Ground state of 7 particles with the Yukawa repulsion exp(−2r)/r on an open cylinder

7 identical classical particles lie on the cylinder ρ = 1, 0 ≤ z ≤ 2 (ρ is the distance from the z axis). Each of the 21 pairs adds v = exp(−2r)/r, with r the straight-line distance. Enclose the lowest energy E₀ over all configurations.

Bounds are rounded outwards (lower ones down, upper ones up). Gaps come from the printed bounds.

The tangent in r² at r = 2.16 gives v ≥ 0.022535 − 0.0035105r² (rounded outwards). All points lie in a ball of squared radius 2, so Σ_pairs r² ≤ 98, and E₀ ≥ 0.129. A regular 7-gon at ρ = 1 has the distances 0.868, 1.564, 1.95. Unrounded, they give v = 0.2032, 0.02803, 0.01038, so E₀ ≤ 1.70.

The best of 600 numerical descents (point group C2v), with its particles grouped by place on the meridian, and with distances and energies from the unrounded positions:
particles | ρ | z | azimuths φ (°) | nearest r | Σv within
3 | 1 | 0 | 0 103 257 | 1.567 | 0.066
1 | 1 | 1 | 180 | 1.595 | 0
3 | 1 | 2 | 0 103 257 | 1.567 | 0.066
Pairs between rows add 0.057 (1 with 2), 0.040 (1 with 3), 0.057 (2 with 3). The total, verified and rounded up, gives E₀ ≤ 0.286.

Let K(x, x′) = Σ_m K_m(s, s′) cos m(φ − φ′), s being the place on the meridian. If each K_m is a positive semidefinite form in a few functions of s, then Σ_ij K, with i = j included, is a sum of squares. Subtracting it and sharing the one-body terms among the pairs gives E₀ ≥ 21 min [v − 2K(x, x′) + W(x) + W(x′)] with W = −K(x, x)/6. With functions adapted to the trial configuration above, a semidefinite program picks K at sampled positions, and the minimum is then bounded rigorously on small cells that cover all positions. Its dual, the relaxed optimum, is a pair distribution that no configuration need have. The table gives its (uncertified) particle count and mean z in zones cut midway between the rows above, omitting zones with under 0.01 and merging neighbours whose means nearly coincide. Gaps are relative to 7a|v′(a)| = 0.799, with a = 1.57 the median nearest distance.
functions for m = 0, 1, … | relaxed optimum | lower bound | gap | seconds
3 1 | 3.5 at ≈0, 3.5 at 2 | 0.138 | 19% | 9.1
4 2 1 | 3.49 at 0.03, 3.51 at 1.97 | 0.231 | 6.9% | 9.1
5 3 3 2 | 3.5 at ≈0, 3.5 at 2 | 0.264 | 2.8% | 9.1
6 5 4 4 3 2 | 3.5 at ≈0, 3.5 at 2 | 0.266 | 2.5% | 10
8 7 6 6 5 5 4 3 | 3.5 at ≈0, 3.5 at 2 | 0.267 | 2.4% | 10

Of the best kernel's gap of 0.019 (with shares from unrounded values), 8% is the trial's Σ_ij K, led by m = 3 (3%). Passing from sampled positions to whole cells loses under 1%, and the rest is pairs above the minimum.

The number n of particles with 0.5 < z < 1.5 is 1 in the trial and under 0.02 in the best kernel's relaxed optimum. Once n is fixed, pairs with two, one or no particles there can have separate minima. For n = 1 a new kernel gives 6 × 0.013742 + 15 × 0.012568 ≥ 0.270. One more kernel is made for n = 0 and one for n = 2 to 7 together (29 s in all), and each n takes the best bound from any kernel, the earlier ones included:
n | E, at least
0 | 0.267
1 | 0.270
2 | 0.281
3 | 0.299
4 to 7 | 0.317
Bounds above 0.286 rule out all but n = 0 to 2 for a ground state. In all, 0.267 ≤ E₀ ≤ 0.286, a gap of 2.4% against the tangent's 20%.